Slowest relaxation of exchange of quanta between equally spaced levels

N particles react by
A + C ⇌ 2B, k = 18 forward, 4 back
A + D ⇌ B + C, k = 6 forward, 2 back
B + D ⇌ 2C, k = 6 forward, 9 back
at rates k·nn′/N, or k·n(n − 1)/N for like reactants. Bound the master equation's least nonzero decay rate Δ, over all compositions, as N → ∞.

All bounds are rounded outwards (lower ones down, upper ones up). The percentage width comes from the printed bounds.

Write dp/dt = −Hp/N. Detailed balance holds at A:B:C:D = 1:3:2:2, so H is similar to a sum of positive terms hᵢⱼ, one for each pair of particles. It conserves n(B) + 2n(C) + 3n(D). Two particles: H = [[18,−8], [−18,8]] on AC,BB; H = [[6,−2], [−6,2]] on AD,BC; H = [[6,−18], [−6,18]] on BD,CC; and H = 0 on any other pair. So a pair term has norm 26.

Upper bounds. The fractions obey a′ = −18ac − 6ad + 4b² + 2bc, b′ = 36ac + 6ad − 8b² − 2bc − 6bd + 9c², c′ = −18ac + 6ad + 4b² − 2bc + 12bd − 18c², d′ = −6ad + 2bc − 6bd + 9c². Near an equilibrium, linear observables are eigenfunctions up to an error of order 1/√N, so each nonzero eigenvalue x of the linearized dynamics is at least Δ. Among the species present, its matrix is minus the Jacobian. For absent species it is instead minus the rate matrix of one such particle in that background, which counts as lost when a reaction leaves two of them. A search for equilibria with low x gave these examples. By composition A:B:C:D,
1:0:0:0 has [[0,0,0,0], [0,0,0,0], [0,0,18,0], [0,0,0,6]], x²(x − 6)(x − 18) = 0, so Δ ≤ 6.
0:0:0:1 has [[6,0,0,0], [0,6,0,0], [0,0,0,0], [0,0,0,0]], x²(x − 6)² = 0, so Δ ≤ 6.
108:54:6:1 has [[114,−444,1836,648], [−222,882,−3888,−324], [102,−432,2268,−1296], [6,−6,−216,972]]/169, x²(28561x² − 715884x + 3280860) = 0, so Δ ≤ 6.037.
1:3:2:2 has [[24,−14,6,3], [−42,32,−33,6], [12,−22,48,−21], [6,4,−21,12]]/4, x²(4x − 35)(4x − 81) = 0, so Δ ≤ 35/4.
1:6:8:16 has [[240,−64,6,6], [−384,208,−168,30], [48,−224,318,−78], [96,80,−156,42]]/31, x²(961x² − 25048x + 146916) = 0, so Δ ≤ 8.914.

Lower bounds. H² sums products of pair terms that coincide (≥ 0), share one particle (T) or are disjoint (R ≥ 0). If T + tR ≥ κH for n particles and some fixed t, averaging over the n-subsets of N particles gives T + tR(n − 3)/(N − 3) ≥ κH(N − 2)/(n − 2). For large N the left side is at most H², so Δ ≥ κ/(n − 2). For n = 3, κ is the least generalized eigenvalue away from the zero mode. On the classes of connected states on which H acts:
AAC,ABB: H = [[36,−8], [−36,8]], T = [[648,−144], [−648,144]], κ = 18
AAD,ABC,BBB: H = [[12,−2,0], [−12,20,−24], [0,−18,24]], T = [[72,−48,48], [−288,372,−432], [216,−324,384]], κ² − 22κ + 60 = 0, κ = 11 − √61
ABD,ACC,BBC: H = [[12,−18,−4], [−6,54,−8], [−6,−36,12]], T = [[84,−612,80], [−204,1944,−296], [120,−1332,216]], 5κ² − 190κ + 356 = 0, κ = (95 − 3√805)/5
ACD,BBD,BCC: H = [[24,−8,−4], [−18,20,−18], [−6,−12,22]], T = [[228,−96,−8], [−216,264,−252], [−12,−168,260]], 7κ² − 155κ + 822 = 0, κ = 8.803
ADD,BCD,CCC: H = [[12,−2,0], [−12,8,−54], [0,−6,54]], T = [[72,−24,108], [−144,252,−2052], [72,−228,1944]], κ² − 42κ + 204 = 0, κ = 21 − √237
BDD,CCD: H = [[12,−18], [−12,18]], T = [[72,−108], [−72,108]], κ = 6
So Δ ≥ 1.97.
For n = 4, t = 1, κ is the least generalized eigenvalue away from the zero mode. On the worst classes of connected states on which H acts:
AAAD,AABC,ABBB: H = [[18,−2,0], [−18,38,−24], [0,−36,24]], T + R = [[216,−96,48], [−864,1392,−864], [648,−1296,816]], κ² − 46κ + 336 = 0, κ = 23 − √193
AABD,AACC,ABBC,BBBB: H = [[18,−18,−4,0], [−6,90,−8,0], [−12,−72,30,−48], [0,0,−18,48]], T + R = [[240,−1224,−16,192], [−408,6480,−728,384], [−48,−6552,1680,−2496], [216,1296,−936,1920]], 7κ³ − 852κ² + 26256κ − 138496 = 0, κ = 6.619
AACD,ABBD,ABCC,BBBC: H = [[48,−8,−4,0], [−36,26,−18,−6], [−12,−12,58,−24], [0,−6,−36,30]], T + R = [[1608,−336,−248,144], [−1512,672,−720,144], [−744,−480,3092,−1416], [648,144,−2124,1128]], 47κ³ − 4629κ² + 128314κ − 845616 = 0, κ = 9.578
AADD,ABCD,ACCC,BBBD,BBCC: H = [[24,−2,0,0,0], [−24,32,−54,−24,−8], [0,−6,108,0,−8], [0,−18,0,42,−18], [0,−6,−54,−18,34]], T + R = [[432,−96,108,48,16], [−1152,1200,−5832,−1008,400], [144,−648,9720,288,−880], [432,−756,1944,1464,−792], [144,300,−5940,−792,1256]], κ = 12.48
ABDD,ACCD,BBCD,BCCC: H = [[24,−18,−4,0], [−12,60,−8,−6], [−12,−36,24,−54], [0,−6,−12,60]], T + R = [[456,−936,−16,324], [−624,2724,−344,−240], [−48,−1548,1032,−3024], [216,−240,−672,2940]], 7κ³ − 750κ² + 23484κ − 175048 = 0, κ = 10.81
ACDD,BBDD,BCCD,CCCC: H = [[30,−8,−4,0], [−18,32,−18,0], [−12,−24,28,−108], [0,0,−6,108]], T + R = [[528,−192,−56,432], [−432,816,−576,1944], [−168,−768,1304,−12096], [72,144,−672,9720]], 17κ³ − 2248κ² + 69624κ − 608544 = 0, κ = 16.04
ADDD,BCDD,CCCD: H = [[18,−2,0], [−18,14,−54], [0,−12,54]], T + R = [[216,−48,108], [−432,576,−2376], [216,−528,2268]], κ² − 54κ + 480 = 0, κ = 27 − √249
BDDD,CCDD: H = [[18,−18], [−18,18]], T + R = [[216,−216], [−216,216]], κ = 12
So Δ ≥ 3.30.

Lower bounds on Δ as n grows. Knabe's version uses only the n-particle gap ε and the pair term's norm, and the other columns are κ/(n − 2):
n | largest matrix | gap ε of H ≥ | Knabe (ε − 26)/(n − 2) | t = 0 | t = 1 | t = 100 | seconds
3 | 3 | 12.76 | none | 1.97 | 1.97 | 1.97 | 0.04
4 | 5 | 18.27 | none | 3.25 | 3.30 | 3.38 | 0.06
5 | 6 | 24 | none | 4.06 | 4.15 | 4.26 | 0.08
7 | 10 | 35.7 | 1.94 | 4.72 | 4.81 | 4.89 | 0.1
10 | 18 | 53.36 | 3.42 | 5.11 | 5.22 | 5.29 | 0.2
15 | 36 | 82.82 | 4.37 | 5.33 | 5.48 | 5.52 | 0.4
25 | 91 | 140.6 | 4.98 | 5.45 | 5.66 | 5.67 | 1

So 5.67 ≤ Δ ≤ 6, a width of 5.5% of the upper bound. A worst state (uncertified) at n = 25, t = 100 has mean composition 4:<1:1:95%, against 0:0:0:100% for the nearest tied best equilibrium above.